Bazley's projection for a perturbed oscillator in two dimensions

(a) A particle in two dimensions has H = −∇² + V with V = V₀ + P, V₀ = r²/4 and P = 2r⁴/(r² + 4) (ħ²/2m = 1). E₀ is its lowest energy with angular momentum ℓ = 2. Bound E₀ from below using only matrix elements of 1/P.
(b) As in (a), with V₀ = r².

Bounds are rounded outwards (lower ones down, upper ones up). Gaps and percentages come from the rounded numbers as printed.

(a) Writing ψ = r²e^(2iθ)f(r) makes f a radial function in 6 dimensions, with ∇²f = f″ + 5f′/r and weight r⁵.

With V₀ alone the levels are eₙ = (1/2)(4n + 6), so E₀ ≥ 3. As P > 0, Cauchy–Schwarz gives P ≥ Σ|φᵢ⟩(M⁻¹)ᵢⱼ⟨φⱼ| over the first few eigenfunctions, with Mᵢⱼ = (φᵢ, φⱼ/P). This leaves all other levels unmoved. Here 1/P = 1/(2r²) + 2/r⁴. In units of ‖φ₀‖², integrals are averages over e^(−r²/2), with ⟨rⁿ⁺²⟩/⟨rⁿ⟩ = n + 6.

Start with φ₀ = e^(−r²/4):
  M₀₀ = ⟨2/r⁴ + 1/(2r²)⟩ = 1/4 + 1/8 = 3/8
The lowest level moves to 3 + 8/3 = 17/3, but e₁ = 5 stays put and caps the bound.

Add φ₁ = (1 − r²/6)e^(−r²/4), of energy 5 and squared norm 1/3:
  M₀₁ = ⟨2/r⁴ + 1/(6r²) − 1/12⟩ = 1/4 + 1/24 − 1/12 = 5/24
  M₁₁ = ⟨2/r⁴ − 1/(6r²) − 1/9 + r²/72⟩ = 1/4 − 1/24 − 1/9 + 1/12 = 13/72
On this span the operator is diag(e) + M⁻¹diag(‖φ‖²) = [[73/7, −20/7], [−60/7, 71/7]]. Its characteristic equation 7E² − 144E + 569 = 0 has no root below 5.33, which is under e₂ = 7 and so bounds E₀.

Add φ₂ = (1 − r²/3 + r⁴/48)e^(−r²/4), of energy 7 and squared norm 1/6:
  M₀₂ = ⟨2/r⁴ − 1/(6r²) − 1/8 + r²/96⟩ = 1/4 − 1/24 − 1/8 + 1/16 = 7/48
  M₁₂ = ⟨2/r⁴ − 1/(2r²) − 7/72 + r²/32 − r⁴/576⟩ = 1/4 − 1/8 − 7/72 + 3/16 − 1/12 = 19/144
  M₂₂ = ⟨2/r⁴ − 5/(6r²) − 1/36 + 7r²/144 − 7r⁴/1152 + r⁶/4608⟩ = 1/4 − 5/24 − 1/36 + 7/24 − 7/24 + 5/48 = 17/144
On this span the operator is diag(e) + M⁻¹diag(‖φ‖²) = [[453/43, −148/43, 16/43], [−444/43, 851/43, −264/43], [96/43, −528/43, 637/43]]. Its characteristic equation 43E³ − 1941E² + 23477E − 79371 = 0 has no root below 5.82, which is under e₃ = 9 and so bounds E₀.

Upper bound. Take f = (4 + 5r² + r⁴)φ with φ = e^(−r²), where the prefactor cancels the denominator of P. Averaging over the normalized φ², ⟨rⁿ⁺²⟩/⟨rⁿ⟩ = (n + 6)/4, so ⟨r²⟩ = 3/2, ⟨r⁴⟩ = 3, ⟨r⁶⟩ = 15/2, ⟨r⁸⟩ = 45/2 and ⟨r¹⁰⟩ = 315/4. Then
  norm = ⟨r⁸ + 10r⁶ + 33r⁴ + 40r² + 16⟩ = 45/2 + 75 + 99 + 60 + 16 = 545/2
  kinetic = ⟨4r¹⁰ + 24r⁸ + 28r⁶ − 24r⁴ + 4r²⟩ = 315 + 540 + 210 − 72 + 6 = 999
  potential = ⟨9r¹⁰/4 + 29r⁸/2 + 105r⁶/4 + 18r⁴ + 4r²⟩ = 2835/16 + 1305/4 + 1575/8 + 54 + 6 = 12165/16
and E₀ ≤ (999 + 12165/16)/(545/2) = 28149/4360 < 6.46.

So 5.82 ≤ E₀ ≤ 6.46, a gap of 19% of the shift that P causes (3.35). Numerically (uncertified) E₀ ≈ 6.354. On the same scale the lower bounds 3.00, 5.00, 5.33 and 5.82 miss it by 100%, 40%, 31% and 16%, and the upper by 3.2%.

(b) With V₀ alone the levels are eₙ = 4n + 6, so E₀ ≥ 6. Here 1/P = 1/(2r²) + 2/r⁴. In units of ‖φ₀‖², integrals are averages over e^(−r²), with ⟨rⁿ⁺²⟩/⟨rⁿ⟩ = (n + 6)/2.

Start with φ₀ = e^(−r²/2):
  M₀₀ = ⟨2/r⁴ + 1/(2r²)⟩ = 1 + 1/4 = 5/4
The lowest level moves to 6 + 4/5 = 34/5, which is under e₁ = 10 and so bounds E₀.

Add φ₁ = (1 − r²/3)e^(−r²/2), of energy 10 and squared norm 1/3:
  M₀₁ = ⟨2/r⁴ − 1/(6r²) − 1/6⟩ = 1 − 1/12 − 1/6 = 3/4
  M₁₁ = ⟨2/r⁴ − 5/(6r²) − 1/9 + r²/18⟩ = 1 − 5/12 − 1/9 + 1/6 = 23/36
On this span the operator is diag(e) + M⁻¹diag(‖φ‖²) = [[148/17, −18/17], [−54/17, 200/17]]. Its characteristic equation 17E² − 348E + 1684 = 0 has no root below 7.84, which is under e₂ = 14 and so bounds E₀.

Add φ₂ = (1 − 2r²/3 + r⁴/12)e^(−r²/2), of energy 14 and squared norm 1/6:
  M₀₂ = ⟨2/r⁴ − 5/(6r²) − 1/6 + r²/24⟩ = 1 − 5/12 − 1/6 + 1/8 = 13/24
  M₁₂ = ⟨2/r⁴ − 3/(2r²) + 1/9 + 7r²/72 − r⁴/72⟩ = 1 − 3/4 + 1/9 + 7/24 − 1/6 = 35/72
  M₂₂ = ⟨2/r⁴ − 13/(6r²) + 5/9 + r²/12 − r⁴/24 + r⁶/288⟩ = 1 − 13/12 + 5/9 + 1/4 − 1/2 + 5/24 = 31/72
On this span the operator is diag(e) + M⁻¹diag(‖φ‖²) = [[1260/143, −206/143, 32/143], [−618/143, 2276/143, −348/143], [192/143, −696/143, 2410/143]]. Its characteristic equation 143E³ − 5946E² + 77020E − 308712 = 0 has no root below 7.987, which is under e₃ = 18 and so bounds E₀.

Upper bound. Take f = (4 + r²)φ with φ = e^(−9r²/10), where the prefactor cancels the denominator of P. Averaging over the normalized φ², ⟨rⁿ⁺²⟩/⟨rⁿ⟩ = 5(n + 6)/18, so ⟨r²⟩ = 5/3, ⟨r⁴⟩ = 100/27 and ⟨r⁶⟩ = 2500/243. Then
  norm = ⟨r⁴ + 8r² + 16⟩ = 100/27 + 40/3 + 16 = 892/27
  kinetic = ⟨81r⁶/25 + 468r⁴/25 + 676r²/25⟩ = 100/3 + 208/3 + 676/15 = 2216/15
  potential = ⟨3r⁶ + 16r⁴ + 16r²⟩ = 2500/81 + 1600/27 + 80/3 = 9460/81
and E₀ ≤ (2216/15 + 9460/81)/(892/27) = 26783/3345 < 8.0069.

So 7.9870 ≤ E₀ ≤ 8.0069, a gap of 0.99% of the shift that P causes (2.01). Numerically (uncertified) E₀ ≈ 8.00654. On the same scale the lower bounds 6.0000, 6.8000, 7.8400 and 7.9870 miss it by 100%, 60%, 8.3% and 0.97%, and the upper by 0.018%.